Is the CCSD density matrix that of any state? H₂PC⁻ with C–P at 2.4 Å, (10e, 9o)

The model geometry is planar C2v, with these bond lengths in Å: C–P 1.63; each P–H 1.48. Angle: H1–P–H2 94°. From there C–P is set to 2.4 Å, the pieces moving rigidly. H is the Coulomb Hamiltonian of 10 electrons in the 9 natural orbitals of a ¹A₁ CASSCF/cc-pVDZ solution, with 7 inner orbitals (4 a₁, 2 b₁, 1 b₂) kept full. This finite model is defined by its integrals in double precision, and its lower bounds say nothing about the continuum.

Orbitals (C2v labels; main atomic weights):
1 (a₁): σ(C–P, P–H); P 3s 65%, H 1s 25%
2 (b₂): σ(P–H); H 1s 54%, P 3p 43%
3 (a₁): σ(C–P); C 2s 39%, P 3p 39%
4 (b₂): C 2p
5 (a₁): σ*(C–P); C 2s 55%, P 3p 15%
6 (a₁): σ*(C–P); C 2p 72%, P 3s 14%
7 (b₁): C 2pπ
8 (b₂): σ*(P–H); P 3p 55%, H 1s 37%
9 (a₁): σ*(C–P, P–H); P 3p 42%, H 1s 41%

The determinant Φ with occupations |222220000⟩ lies at −379.4915 hartree. E is H's lowest singlet eigenvalue, in millihartree (mEh) from there, and −E will be called the correlation energy. Which positivity conditions do the CCSD moments break, and does that take the CCSD energy below E?

Energy bounds are rounded outwards (lower ones down, upper ones up), and the Hartree–Fock, MP2, CCSD and CCSD(T) energies towards E. The bounds' gaps, and the percentages that follow, come from the printed numbers.

⟨H⟩ is linear in the one- and two-electron density matrices (the moments), so its minimum under conditions that every state obeys is a lower bound, here certified in interval arithmetic. The minimizing moments are called the optimum. With annihilators a, occupations n = a†a and their total N, ⟨B†B⟩ ≥ 0 for any linear combination B of monomials aa (D), a†a† (Q) or a†a (G). For aaa (T1) or a†aa (T2), the three-electron terms cancel in ⟨B†B + BB†⟩ ≥ 0. The moments are spin-invariant, and obey the sum rules ⟨X(N − 10)⟩ = ⟨XS_z⟩ = 0 for X = 1 or a†a.

Full CI (1,506 ¹A₁ functions) gives a state Ψ with the leading weights |222220000⟩ 0.910, |222020200⟩ 0.011, |222202000⟩ 0.010, |222111010⟩ 0.0094, |222200200⟩ 0.0090, |221210200⟩ 0.0063. Another singlet lies only about 31 mEh higher, so an optimum may resemble a mixture of states more than Ψ. Ψ proves E ≤ −78.280 and is numerically exact, so a lower bound's gap to that is its own slack. MP2, CCSD (iterated from the CISD amplitudes) and CCSD(T) are floating-point values for the same H, on the restricted Hartree–Fock solution that Φ relaxes to. Its HOMO–LUMO gap is 0.46 hartree. In mEh from Φ, it lies at −2.942, MP2 at −48.713, CCSD at −76.903 and CCSD(T) at −77.620.

The CCSD moments are symmetrized matrix elements between its left (Λ) and right states. They obey the sum rules and give its energy, but since the two states differ, squares need not be positive. Like the optima, they are uncertified. In this selection, n with no arrow counts both spins, and S is an orbital's spin.
rounded mean of | Ψ | CCSD | DQG+T1+T2 | DQG
n₁ | 1.991 | 1.991 | 1.990 | 1.983
n₂ | 1.975 | 1.976 | 1.974 | 1.960
n₃ | 1.968 | 1.969 | 1.967 | 1.953
n₄ | 1.948 | 1.956 | 1.942 | 1.909
n₅ | 1.932 | 1.935 | 1.929 | 1.918
n₆ | 0.062 | 0.058 | 0.065 | 0.092
n₇ | 0.060 | 0.054 | 0.065 | 0.098
n₈ | 0.042 | 0.040 | 0.045 | 0.057
n₉ | 0.022 | 0.021 | 0.023 | 0.031
a†₇↑a†₇↓a₄↓a₄↑ | −0.105 | −0.092 | −0.111 | −0.143
a†₆↑a†₆↓a₅↓a₅↑ | −0.102 | −0.099 | −0.103 | −0.109
a†₇↑a†₇↓a₅↓a₅↑ | −0.096 | −0.095 | −0.097 | −0.108
S₄·S₈ | −0.011 | −0.010 | −0.012 | −0.013
S₅·S₆ | −0.007 | −0.006 | −0.007 | −0.012

An eigenvalue is the least value of a condition's mean square over B with coefficients of norm 1. For the CCSD moments:
condition | eigenvalue | its operator B
D | −0.00003 | 0.70 a₉↓a₉↑ + 0.36 a₉↓a₆↑ − 0.36 a₉↑a₆↓ − 0.34 a₆↓a₆↑ + 0.34 a₈↓a₈↑ + …
Q | −0.00006 | 0.64 a†₄↑a†₄↓ − 0.35 a†₃↑a†₅↓ + 0.35 a†₃↓a†₅↑ − 0.34 a†₅↑a†₅↓ + 0.30 a†₃↑a†₃↓ + …
G | −0.00008 | 0.67 a†₄↑a₆↑ + 0.67 a†₄↓a₆↓ + 0.17 a†₄↑a₉↑ + 0.17 a†₄↓a₉↓ + …
T1 | above −10⁻⁵ | –
T2 | −0.00011 | 0.27 a†₃↓a₅↓a₃↑ + 0.27 n₃↓a₅↑ + 0.26 a†₅↓a₃↓a₃↑ − 0.23 a†₅↓a₅↑a₃↓ − 0.22 n₈↑a₅↑ + …

CCSD violates D, for example on orbitals 3 [σ(C–P)], 6 [σ*(C–P)] and 7 [C 2pπ]. Take B₁ = a₇↑a₃↑ and B₂ = a₇↑a₆↑.
rounded mean of | Ψ | CCSD
B₁†B₁ = n₃↑n₇↑ | 0.024873 | 0.022062
B₂†B₂ = n₆↑n₇↑ | 0.001044 | 0.000002
B₁†B₂ = n₇↑a†₃↑a₆↑ | −0.000318 | −0.000452
In the last column the cross term's size exceeds the Cauchy–Schwarz limit √(0.022062×0.000002) = 0.000210. For B = B₁ + 32B₂, ⟨B†B⟩ = 0.022062 + 1024×0.000002 − 64×0.000452 = −0.004818, against 1.073577 in Ψ.

CCSD violates G, for example on orbitals 3 [σ(C–P)], 5 [σ*(C–P)] and 7 [C 2pπ]. Take B₁ = a†₇↓a₃↓, B₂ = a†₇↓a₅↓ and B₃ = a†₃↑a₇↑.
rounded mean of | Ψ | CCSD
B₁†B₁ = n₃↓(1−n₇↓) = n₃↓ − n₃↓n₇↓ | 0.959012 | 0.962496
B₂†B₂ = n₅↓(1−n₇↓) = n₅↓ − n₅↓n₇↓ | 0.949353 | 0.953429
B₃†B₃ = (1−n₃↑)n₇↑ = n₇↑ − n₃↑n₇↑ | 0.005130 | 0.004857
B₁†B₂ = (1 − n₇↓)a†₃↓a₅↓ | 0.007646 | 0.007037
B₁†B₃ = a†₃↓a₇↓a†₃↑a₇↑ = a†₃↑a†₃↓a₇↓a₇↑ | −0.036621 | −0.037984
B₂†B₃ = a†₅↓a₇↓a†₃↑a₇↑ = a†₃↑a†₅↓a₇↓a₇↑ | −0.056497 | −0.056932
For B = 2B₁ + 3B₂ + 50B₃, the last column gives ⟨B†B⟩ = 4×0.962496 + 9×0.953429 + 2500×0.004857 + 12×0.007037 − 200×0.037984 − 300×0.056932 = −0.018611, against 1.023677 in Ψ.

The lower bounds L are:
conditions | L | gap over −E | seconds
DQ | −1855.137 | 2270% | 0.6
DQG | −99.625 | 27% | 0.7
DQG+T1 | −87.959 | 12% | 1.5
DQG+T1+T2 | −79.158 | 1.1% | 11
Each comes with an identity ⟨H⟩ − L = a sum of squares, which holds for any moments that obey the sum rules. Split by condition, the certificates found give, in mEh:
certificate | moments | D | Q | G | T1 | T2 | rounding | ⟨H⟩ − L
DQ | Ψ | 379.252 | 1397.604 | – | – | – | 0.001 | 1776.857
DQ | CCSD | 379.488 | 1398.746 | – | – | – | 0.000 | 1778.234
DQG | Ψ | 2.370 | 4.434 | 14.541 | – | – | 0.000 | 21.345
DQG | CCSD | 2.456 | 4.982 | 15.285 | – | – | −0.001 | 22.722
DQG+T1 | Ψ | 0.158 | 1.266 | 4.010 | 4.244 | – | 0.001 | 9.679
DQG+T1 | CCSD | 0.205 | 1.767 | 4.761 | 4.324 | – | −0.001 | 11.056
DQG+T1+T2 | Ψ | 0.028 | 0.095 | 0.087 | 0.035 | 0.633 | 0.000 | 0.878
DQG+T1+T2 | CCSD | 0.061 | 0.279 | 0.173 | 0.034 | 1.708 | 0.000 | 2.255

CCSD is at least 1.377 mEh above E (about 1.8% of −E), although no state has its moments. CCSD(T) is at least 0.660 mEh above E (about 0.84% of −E). MP2 is at least 29.567 mEh above E (about 38% of −E).